Cutting a C₁₉H₁₃ cation with four hexagons into fragments: lower bounds in the Hubbard model

The neutral parent is C₁₉H₁₃, with the SMILES [CH2]C1=C2C(=CC3=CC=CC4=CC=CC2=C43)C(=C)C=C1. Its 19 carbons, numbered in that order, have one π orbital each, and the 22 bonds are 1–2–…–15, 16–17, 18–19, 2–19, 3–14, 4–16, 6–15, 10–15 and 16–18. The Hamiltonian is H = −t Σ hᵢⱼ + U Σ nᵢ↑nᵢ↓, where hᵢⱼ = Σσ (c†ᵢσ cⱼσ + h.c.) hops along a bond. Here t = 1 and U = 3, so energies are in units of t.

We bound E₀, the lowest energy of this finite lattice model with 18 π electrons, using interacting pieces of at most six atoms.

Bounds are rounded outwards (lower ones down, upper ones up), unless marked “about”. Gaps and percentages come from the printed numbers.

From above, the best determinant found, which breaks spin symmetry with |n↑ − n↓| up to 0.80, gives −13.467 and a matrix-product state of bond dimension 200 gives E₀ ≤ −15.683, with a hopping energy of −22.9. For a lower bound, put xᵢ = nᵢ − 1 and qᵢ = xᵢ²/2. Since Σxᵢ = −1, the on-site terms equal 3Σqᵢ − 1.5, and any multiple μ(Σxᵢ + 1) can be subtracted. If H is cut into pieces, E₀ is at least the sum of their lowest eigenvalues, each taken over all electron numbers N and spins S (Anderson's bound).

Start with the bonds. Each term is shared equally among those of the 22 pieces that contain it. Here μ = −1.8, which leaves a constant of 0.3. Like pieces share a row.

piece | how many | N, S | energy ≥
−h₁₂ + 3q₁ + q₂ + 1.8x₁ + 0.6x₂ | 2 | 2, 0 | −1.363
−h₂₃ + q₂ + q₃ + 0.6(x₂ + x₃) | 7 | 2, 0 | −1.562
−h₂,₁₉ + q₂ + 1.5q₁₉ + 0.6x₂ + 0.9x₁₉ | 8 | 2, 0 | −1.482
−h₇₈ + 1.5(q₇ + q₈) + 0.9(x₇ + x₈) | 5 | 2, 0 | −1.387

So E₀ ≥ 0.3 − 2×1.363 − 7×1.562 − 8×1.482 − 5×1.387 = −32.151. The pieces' ground states disagree: ⟨q₂⟩ is 0.172 in {1, 2} but 0.189 in {2, 3} (the trial state has 0.161). Moving a little of a term to the piece where it contributes the higher energy raises the sum.

The next table tunes the shares, then adds a free-electron piece that spans the whole graph (its minimum is −Σ|one-electron levels|), and then lets overlapping pieces trade terms Sᵢ·Sⱼ, xᵢxⱼ and longer hops that cancel in the sum. Each entry has its own tuned μ. A piece that lies inside a larger one is dropped. A linking piece is a bond that those rings miss, with its neighbours if that makes at most six.

pieces | how many | atoms in each | equal | tuned | free piece | trades | gap/hopping energy | seconds
bonds | 22 | 2 | −31.99 | −31.84 | −22.76 | −22.76 | 31% | 3.7
stars (an atom and its neighbours) | 17 | 3–4 | −19.92 | −18.31 | −18.31 | −18.14 | 11% | 5.4
connected triples | 33 | 3 | −22.44 | −21.41 | −20.02 | −19.75 | 18% | 11
hexagons with linking pieces | 6 | 4–6 | −19.14 | −18.53 | −18.09 | −17.92 | 9.8% | 15
connected sets of four | 57 | 4 | −22.46 | −18.02 | −18.02 | −17.60 | 8.4% | 120
bonds with all their neighbours | 20 | 4–6 | −19.76 | −17.61 | −17.61 | −16.99 | 5.7% | 110

For the bonds with all their neighbours, the three steps remove 53%, 0% and 15% of the equal shares' gap. The connected sets of four end above the hexagons with linking pieces, although the latter have up to six atoms. Without the free piece, the tuned bonds do worse than simply dropping U, which gives about −25.68.

Here is a whole certificate on the hexagons with linking pieces, with the shares from the column “free piece” rounded. Here μ = −0.9, which leaves a constant of −0.6. A piece's slack is its mean in the trial state less its bound.

piece | copies | N, S | energy ≥ | slack
−0.9h₁₂ − 0.5(h₂₃ + h₂,₁₉) + 3q₁ + 2.5q₂ + 0.5q₃ + 0.2q₁₉ + 0.9x₁ + 0.7x₂ + 0.2x₃ + 0.1x₁₉ | 1 | 3, 1/2 | −1.398 | 0.184
−0.2(h₂₃ + h₄,₁₆) − 0.4(h₂,₁₉ + h₁₆,₁₈) − 0.1h₃₄ − h₁₈,₁₉ + 0.5(q₂ + q₄ + q₁₆) + 0.6q₃ + 2.8(q₁₈ + q₁₉) + 0.2(x₂ + x₃ + x₄ + x₁₆) + 0.8(x₁₈ + x₁₉) | 1 | 6, 0 | −1.753 | 0.363
−0.6(h₃₄ + h₅₆) − 0.4h₃,₁₄ − 0.8h₄₅ − 0.3h₆,₁₅ − 0.2h₁₄,₁₅ + 1.9q₃ + 2.1q₄ + 3q₅ + 1.4q₆ + 1.2q₁₄ + 0.9q₁₅ + 0.5x₃ + 0.6x₄ + 0.9x₅ + 0.4(x₆ + x₁₄) + 0.3x₁₅ | 1 | 5, 1/2 | −1.942 | 0.524
−0.6(h₄,₁₆ + h₁₆,₁₈) − h₁₆,₁₇ + 0.4q₄ + 2.5q₁₆ + 3q₁₇ + 0.2q₁₈ + 0.1(x₄ + x₁₈) + 0.7x₁₆ + 0.9x₁₇ | 1 | 3, 1/2 | −1.714 | 0.223
−0.7(h₆₇ + h₉,₁₀) − 0.3(h₆,₁₅ + h₁₀,₁₅) − (h₇₈ + h₈₉) + 1.6q₆ + 3(q₇ + q₈ + q₉) + 1.5q₁₀ + 1.1q₁₅ + 0.5(x₆ + x₁₀) + 0.9(x₇ + x₈ + x₉) + 0.3x₁₅ | 1 | 5, 1/2 | −2.849 | 0.332
−0.7(h₁₀,₁₁ + h₁₃,₁₄) − 0.3(h₁₀,₁₅ + h₁₄,₁₅) − (h₁₁,₁₂ + h₁₂,₁₃) + 1.5q₁₀ + 3(q₁₁ + q₁₂ + q₁₃) + 1.8q₁₄ + q₁₅ + 0.4x₁₀ + 0.9(x₁₁ + x₁₂ + x₁₃) + 0.5x₁₄ + 0.3x₁₅ | 1 | 6, 0 | −2.826 | 0.330
−0.1(h₁₂ + h₂,₁₉) − 0.3(h₂₃ + h₃₄ + h₆₇ + h₉,₁₀ + h₁₀,₁₁ + h₁₃,₁₄) − 0.6h₃,₁₄ − 0.2(h₄₅ + h₄,₁₆) − 0.4(h₅₆ + h₆,₁₅ + h₁₀,₁₅) − 0.5h₁₄,₁₅ | 1 | free | −5.154 | 0.596

So E₀ ≥ −0.6 − 1.398 − 1.753 − 1.942 − 1.714 − 2.849 − 2.826 − 5.154 = −18.236. The slacks add up to 2.552, which is this certificate's gap up to rounding, and 23% of that lies in the free piece. The best entry in the table of all the cuts gives −16.99 ≤ E₀ ≤ −15.683.